LiH³⁺ at a bond length of 6, 5gσ state: a lower bound for an excited state, by cutting at its nodes

An electron moves around two fixed nuclei on the z axis: A, of charge 3, at z = −3, and B, of charge 1, at z = 3. Its distances are a from A and b from B. In atomic units, without the constant Coulomb energy between A and B,
  H = −∇²/2 + V, with V = −3/a − 1/b.
Use the prolate spheroidal coordinates λ = (a + b)/6 and μ = (a − b)/6, and let p = λ² − μ², so that λ ≥ 1, −1 ≤ μ ≤ 1 and V = 2μ/(3p) − 4λ/(3p). The eigenfunctions with angular momentum 0 about the axis can be taken to be a function of λ times a function of μ. E is the energy of the one with no nodes in λ and four nodes in μ, named here by its united-atom limit. Numerically, E ≈ −0.387481 (computed). The task is to prove E ≥ −0.388 without a basis set.

On functions of λ and μ, 18p(H + 0.388) acts as the sum of
  L = −(λ² − 1)∂²/∂λ² − 2λ∂/∂λ + 6.984λ² − 24λ and
  M = −(1 − μ²)∂²/∂μ² + 2μ∂/∂μ + 12μ − 6.984μ².
Let F be L's eigenvalue with no nodes, and G be M's with four nodes. If −0.388 is replaced by a higher energy, F + G falls, because p > 0, and it vanishes at E. So the claim is that F + G ≥ 0. Numerically F ≈ −17.3605 and G ≈ 17.3794, so the two lower bounds can afford to lose 0.0189 between them.

To bound an eigenvalue with n nodes, cut the range at any n points. Vanishing there is n conditions, so by the min–max principle the eigenvalue is at least the lowest of the pieces' own lowest eigenvalues, for functions that vanish at the cuts. Nothing is lost if the cuts are at the true nodes. By Barta's inequality, a piece's lowest eigenvalue is at least the infimum of w = Lφ/φ, or Mφ/φ, for any smooth φ that is positive inside it. Take φ to be exp(−S) times a factor that vanishes at the cuts, with separate coefficients in S on each piece. Each round works on one variable, and first tries moving its cuts, if any are free to move. If there are none, or that wins back too little of the loss, it adds a term instead. The terms to try are drawn at random from a short list, with some constants sized from the computed mean of λ. They are judged by the total over the pieces, since moving the cuts can share out a gain. Optimized values are only computed. The losses come from the printed numbers, as does the final percentage, which is rounded up.

λ needs no cut.
On λ ≥ 1, with φ = exp(−αλ),
  w = −α²(λ² − 1) + (2α − 24)λ + 6.984λ².
The best choice is α ≈ 0.827, for which inf w ≈ −19.13.

First cut μ at the nodes of the united atom's spherical harmonic, μ = −0.86, −0.34, 0.34 and 0.86.
On −1 ≤ μ ≤ −0.86, with φ = (−0.86 − μ) exp(−αμ),
  w = −α²(1 − μ²) + (12 − 2α)μ − 6.984μ² − 2α(1 − μ²)/(−0.86 − μ) − 2μ/(−0.86 − μ).
The best choice is α ≈ 3.17, for which inf w ≈ 1.6.
On −0.86 ≤ μ ≤ −0.34, with φ = (0.86 + μ)(−0.34 − μ) exp(−αμ),
  w = −α²(1 − μ²) + (12 − 2α)μ − 6.984μ² − (−2 + 2.4μ + 6μ²)/((0.86 + μ)(−0.34 − μ)) + 2α(1 − μ²)(−1.2 − 2μ)/((0.86 + μ)(−0.34 − μ)).
The best choice is α ≈ 2.09, for which inf w ≈ 8.9.
On −0.34 ≤ μ ≤ 0.34, with φ = (0.34 + μ)(0.34 − μ) exp(−αμ),
  w = −α²(1 − μ²) + (12 − 2α)μ − 6.984μ² − (6μ² − 2)/((0.34 + μ)(0.34 − μ)) − 4αμ(1 − μ²)/((0.34 + μ)(0.34 − μ)).
The best choice is α ≈ 0.257, for which inf w ≈ 17.2.
On 0.34 ≤ μ ≤ 0.86, with φ = (0.86 − μ)(μ − 0.34) exp(−αμ),
  w = −α²(1 − μ²) + (12 − 2α)μ − 6.984μ² − (−2 − 2.4μ + 6μ²)/((0.86 − μ)(μ − 0.34)) + 2α(1 − μ²)(1.2 − 2μ)/((0.86 − μ)(μ − 0.34)).
The best choice is α ≈ −1.55, for which inf w ≈ 23.9.
On 0.86 ≤ μ ≤ 1, with φ = (μ − 0.86) exp(−αμ),
  w = −α²(1 − μ²) + (12 − 2α)μ − 6.984μ² + 2α(1 − μ²)/(μ − 0.86) + 2μ/(μ − 0.86).
The best choice is α ≈ −2.81, for which inf w ≈ 24.7.

Round 1. The bounds lose 1.8 on F and 16 on G, so work on G. The lowest piece is −1 ≤ μ ≤ −0.86. A piece's level rises as it shrinks, so adjust the cuts numerically, towards equal bounds. Rounded, the new cuts are at μ = −0.92, −0.571, 0.033 and 0.765, and inf w on the pieces is 16.50, 16.42, 16.40, 16.40 and 16.42.

Round 2. The bounds lose 1.8 on F and 0.98 on G, so work on F. The best S is about 0.8λ, for which w is −15.4, −17.8, −19.1, −11.0 and 60.1 at λ = 1, 1.3, 1.8, 2.9 and 5.3. Try another term in S:
  term | inf w
  λ³ | not tried, as it would send w to −∞ for large λ
  1/(1 + λ) | −17.391
  ln(1 + λ) | −17.856
Keep 1/(1 + λ), so that S = αλ + β/(1 + λ).

Round 3. The bounds lose 0.031 on F and 0.98 on G, so work on G. An attempt to move the cuts gains little. The piece whose bound is furthest below its own computed level is −0.571 ≤ μ ≤ 0.033, where the best S is about 0.78μ, for which w is 72.42, 19.26, 16.46, 19.78 and 41.73 at μ = −0.54, −0.41, −0.27, −0.14 and −0.02. Try another term in S:
  term | inf w on each piece
  μ³ | 16.77, 16.86, 19.05, 16.65, 16.54
  ln(2 − μ) | 16.78, 16.97, 18.41, 16.70, 16.53
  μ⁶ | 16.76, 16.72, 17.16, 16.46, 16.52
  μ² | 16.77, 16.93, 18.79, 16.83, 16.54
  ln(1 + μ²) | 16.64, 16.90, 18.30, 17.15, 16.49
Keep μ³, which has the highest total, so that S = αμ + βμ³.

Round 4. The bounds lose 0.031 on F and 0.84 on G, so work on G. The lowest piece is 0.765 ≤ μ ≤ 1. A piece's level rises as it shrinks, so adjust the cuts numerically, towards equal bounds. Rounded, the new cuts are at μ = −0.9207, −0.5748, 0.0589 and 0.7753, and inf w on the pieces is 17.085, 17.124, 17.098, 17.104 and 17.101.

Round 5. The bounds lose 0.031 on F and 0.29 on G, so work on G. An attempt to move the cuts gains little. The piece whose bound is furthest below its own computed level is 0.0589 ≤ μ ≤ 0.7753, where the best S is about −0.8002μ + 0.14μ³, for which w is 50.70, 18.10, 17.13, 17.51 and 17.77 at μ = 0.09, 0.25, 0.42, 0.57 and 0.72. Try another term in S:
  term | inf w on each piece
  μ⁴ | 17.107, 17.285, 17.127, 17.485, 17.124
  μ⁶ | 17.107, 17.276, 17.099, 17.402, 17.123
  ln(2 + μ) | 17.107, 17.253, 17.262, 17.617, 17.125
  1/(2 − μ) | 17.108, 17.298, 17.254, 17.123, 17.122
Keep ln(2 + μ), which has the highest total, so that S = αμ + βμ³ + γ ln(2 + μ).

Round 6. The bounds lose 0.031 on F and 0.27 on G, so work on G. The lowest piece is −1 ≤ μ ≤ −0.9207. A piece's level rises as it shrinks, so adjust the cuts numerically, towards equal bounds. Rounded, the new cuts are at μ = −0.92117, −0.57643, 0.05538 and 0.77866, and inf w on the pieces is 17.322, 17.319, 17.320, 17.320 and 17.320.

Round 7. The bounds lose 0.031 on F and 0.060 on G, so work on G. An attempt to move the cuts gains little. The piece whose bound is furthest below its own computed level is −0.57643 ≤ μ ≤ 0.05538, where the best S is about 4.10255μ − 0.54μ³ − 5.6 ln(2 + μ), for which w is 24.320, 17.323, 17.438, 17.326 and 19.834 at μ = −0.54, −0.41, −0.26, −0.12 and 0. Try another term in S:
  term | inf w on each piece
  ln(2 − μ) | 17.323, 17.371, 17.507, 17.342, 17.321
  μ² | 17.323, 17.371, 17.490, 17.353, 17.321
  1/(2 + μ) | set aside, as the coefficients grow too large
  ln(1 + μ²) | 17.323, 17.372, 17.446, 17.341, 17.321
Keep ln(2 − μ), which has the highest total of the rest, so that S = αμ + βμ³ + γ ln(2 + μ) + δ ln(2 − μ).

Round 8. The bounds lose 0.031 on F and 0.058 on G, so work on G. The lowest piece is 0.77866 ≤ μ ≤ 1. A piece's level rises as it shrinks, so adjust the cuts numerically, towards equal bounds. Rounded, the new cuts are at μ = −0.92127, −0.57668, 0.05734 and 0.7795, and inf w on the pieces is 17.3695, 17.3715, 17.3703, 17.3710 and 17.3703.

Round 9. The bounds lose 0.031 on F and 0.0099 on G, so work on F. The best S is about 2.1235λ + 8.96/(1 + λ), for which w is −17.249, −17.391, −17.367, −17.173 and −6.525 at λ = 1, 1.3, 1.8, 2.9 and 5.3. Try another term in S:
  term | inf w
  ln(1 + λ) | −17.391
  λ² | not tried, as it would send w to −∞ for large λ
  1/(3 + λ) | −17.391
  ln(3 + λ) | −17.391
Keep 1/(3 + λ), which is as good as any, so that S = αλ + β/(1 + λ) + γ/(3 + λ).

Round 10. The bounds lose 0.031 on F and 0.0099 on G, so work on F. The best S is about 2.1141λ + 9.06/(1 + λ) − 0.5/(3 + λ), for which w is −17.255, −17.391, −17.367, −17.157 and −6.122 at λ = 1, 1.3, 1.8, 2.9 and 5.3. Try another term in S:
  term | inf w
  ln(λ) | −17.3622
  λ³ | not tried, as it would send w to −∞ for large λ
  ln(1 + λ) | −17.3867
  ln(3 + λ) | −17.3843
Keep ln(λ), so that S = αλ + β/(1 + λ) + γ/(3 + λ) + δ ln(λ).

The bounds are now about −17.3622 and 17.3695, whose sum is safely positive. So it is enough to prove F ≥ −17.366 and G ≥ 17.366. On each piece, try subsets of the terms, and keep the fewest that leave room for rounding. Round their coefficients one at a time, optimizing the rest again. With these rounded coefficients, each piece's inequality is one for a polynomial on an interval, and is proved by Bernstein subdivision:
  λ ≥ 1: φ = exp(−S) with S = 2.614λ − 2.22/(1 + λ) + 7/(3 + λ) − 2.9 ln(λ) gives w ≥ −17.366
  −1 ≤ μ ≤ −0.92127: φ = (−0.92127 − μ) exp(−S) with S = −69.082μ + 2.63μ³ − 200 ln(2 − μ) gives w ≥ 17.366
  −0.92127 ≤ μ ≤ −0.57668: φ = (0.92127 + μ)(−0.57668 − μ) exp(−S) with S = −4.498μ + 0.98μ³ − 4 ln(2 + μ) − 26 ln(2 − μ) gives w ≥ 17.366
  −0.57668 ≤ μ ≤ 0.05734: φ = (0.57668 + μ)(0.05734 − μ) exp(−S) with S = 82.831μ + 6.771μ³ − 85.9 ln(2 + μ) + 77 ln(2 − μ) gives w ≥ 17.366
  0.05734 ≤ μ ≤ 0.7795: φ = (0.7795 − μ)(μ − 0.05734) exp(−S) with S = −0.646μ³ − 6.61 ln(2 + μ) − 3.6 ln(2 − μ) gives w ≥ 17.366
  0.7795 ≤ μ ≤ 1: φ = (μ − 0.7795) exp(−S) with S = 8.318μ − 0.32μ³ − 27 ln(2 + μ) gives w ≥ 17.366
Hence F + G ≥ 0, and E ≥ −0.388, which is within 0.14% of the computed E.